The equation of state of the pair-hopping model on the two-leg ladder

Spin-½ electrons move on an infinite one-dimensional lattice with sites A and B in each cell. Each cell's bonds, with the far end's cell offset in brackets, are of two types:
  α (legs): A–A(1), B–B(1)
  β (rungs): A–B
Each site has three bonds.

  H = Σ_bonds [−t T_ij − W P_ij],

with T_ij = Σ_σ (c†_iσ c_jσ + h.c.), n_i = n_i↑ + n_i↓ and P_ij = c†_i↑ c†_i↓ c_j↓ c_j↑ + h.c. Here t = 1 and W = 0.5. Let e(n) be the ground-state energy per site at n electrons per site. What do bounds on it prove about the chemical potential, the charge gap at n = 3/2 and phase separation?

Bounds are rounded outwards (lower ones down, upper ones up), and the lines' intercepts down. Percentages come from the printed numbers.

Lower bounds come from Anderson's argument. In a symmetry-averaged state equivalent terms have equal means, so one cell of H − μ Σ n_i has the same mean as any cluster operator h with the same total coefficient for each type of term. That mean is at least the lowest level of h over all particle numbers. All sites are equivalent. The coefficients are optimized on the sites A0 A1 B1 A2, and then on A0 B0 A1 B1 A2 B2 A3 B3, there with T_ij and S_i·S_j allowed on further pairs (S_i the spin at i), in 3 s a point. Sites are named by position, so B1 is site B of cell 1. Upper bounds are from matrix-product states of bond dimension up to 56. The gap between the two is given relative to the energy that the upper bound gains over uncorrelated sites, filled at random. These have energy 0.

At n = 3/2, with sites numbered from 1 as listed, the coefficients on four sites, at μ = 1.19, round to
  h = −2(T_12 + T_24)/2 − T_23 − (P_12 + P_24)/2 − 0.5 P_23 − 0.05(n_1 + n_4)/2 − 2.3 n_2 − 0.03 n_3.
With 0, 1, 2, … electrons the lowest levels are about 0.00, −3.24, −6.71, −6.71, −6.778, −6.754, −6.788, −5.67, −4.76. The proved minimum gives e ≥ [−6.7883 + 1.19 × 3]/2 ≥ −1.610.

The table's other lower bounds, including all those on 8 sites, come from separate certificates that are not shown. Unless stated otherwise, what follows uses the better lower bound in each row. Each certificate holds at every density, as a line of slope μ below e(n).
n | lower bound, 4 sites | lower bound, 8 sites | upper bound | gap | the better bound's line
1/4 | −0.805 | −0.780 | −0.725 | 7.6% | −0.067 − 2.855n
1/2 | −1.610 | −1.283 | −1.203 | 6.7% | −0.533 − 1.5n
3/4 | −1.824 | −1.573 | −1.430 | 10% | −0.727 − 1.128n
1 | −1.898 | −1.635 | −1.522 | 7.4% | −1.635
5/4 | −1.824 | −1.573 | −1.430 | 10% | −2.98 + 1.125n
3/2 | −1.610 | −1.283 | −1.203 | 6.7% | −3.547 + 1.509n
7/4 | −0.805 | −0.780 | −0.725 | 7.6% | −5.833 + 2.887n
Exactly, e(0) = 0 and e(2) = 0.

Since e is convex, its slopes on either side of n lie between those of any chords to a lower and a higher density. The best chords give:
  n = 1/4: μ ≥ (−0.780 − 0)/0.25 ≥ −3.12 and μ ≤ (−1.203 + 0.780)/0.25 ≤ −1.69
  n = 1/2: μ ≥ (−1.283 + 0.725)/0.25 ≥ −2.24 and μ ≤ (−1.430 + 1.283)/0.25 ≤ −0.58
  n = 3/4: μ ≥ (−1.573 + 1.203)/0.25 ≥ −1.48 and μ ≤ (−1.522 + 1.573)/0.25 ≤ 0.21
  n = 1: μ ≥ (−1.635 + 1.430)/0.25 ≥ −0.82 and μ ≤ (−1.430 + 1.635)/0.25 ≤ 0.82
  n = 5/4: μ ≥ (−1.573 + 1.522)/0.25 ≥ −0.21 and μ ≤ (−1.203 + 1.573)/0.25 ≤ 1.48
  n = 3/2: μ ≥ (−1.283 + 1.430)/0.25 ≥ 0.58 and μ ≤ (−0.725 + 1.283)/0.25 ≤ 2.24
  n = 7/4: μ ≥ (−0.780 + 1.203)/0.25 ≥ 1.69 and μ ≤ (0 + 0.780)/0.25 ≤ 3.12
The charge gap at n = 3/2, the jump of the slope, is at most 2.24 − 0.58 = 1.66. Chords cannot show that it is positive.

If two densities coexist, e is linear between them. That rules out these pairs, and any that enclose them:
  0 and 1/2: mixed with weights 1/2 and 1/2, they have energy at least −0.642, but e(1/4) ≤ −0.725;
  1/4 and 3/4: mixed with weights 1/2 and 1/2, they have energy at least −1.177, but e(1/2) ≤ −1.203;
  1/2 and 5/4: mixed with weights 2/3 and 1/3, they have energy at least −1.380, but e(3/4) ≤ −1.430;
  3/4 and 3/2: mixed with weights 1/3 and 2/3, they have energy at least −1.380, but e(5/4) ≤ −1.430;
  5/4 and 7/4: mixed with weights 1/2 and 1/2, they have energy at least −1.177, but e(3/2) ≤ −1.203;
  3/2 and 2: mixed with weights 1/2 and 1/2, they have energy at least −0.642, but e(7/4) ≤ −0.725.

At a given μ the density minimizes e − μn. A line a + sn and a trial value Φ of e − μn then require a + (s − μ)n ≤ Φ.
  At μ = −1.5 the state with n = 1/2 reaches −0.453, so n ≥ (−0.453 + 0.067)/(−2.855 + 1.5) ≥ 0.28 and n ≤ (−0.453 + 0.727)/(−1.128 + 1.5) ≤ 0.74.
  At μ = −0.5 the state with n = 3/4 reaches −1.055, so n ≥ (−1.055 + 0.727)/(−1.128 + 0.5) ≥ 0.52 and n ≤ (−1.055 + 1.635)/(0 + 0.5) ≤ 1.16.
  At μ = 0.5 the state with n = 5/4 reaches −2.055, so n ≥ (−2.055 + 1.635)/(0 − 0.5) ≥ 0.84 and n ≤ (−2.055 + 3.547)/(1.509 − 0.5) ≤ 1.48.
  At μ = 1.5 the state with n = 3/2 reaches −3.453, so n ≥ (−3.453 + 2.980)/(1.125 − 1.5) ≥ 1.26 and n ≤ (−3.453 + 5.833)/(2.887 − 1.5) ≤ 1.72.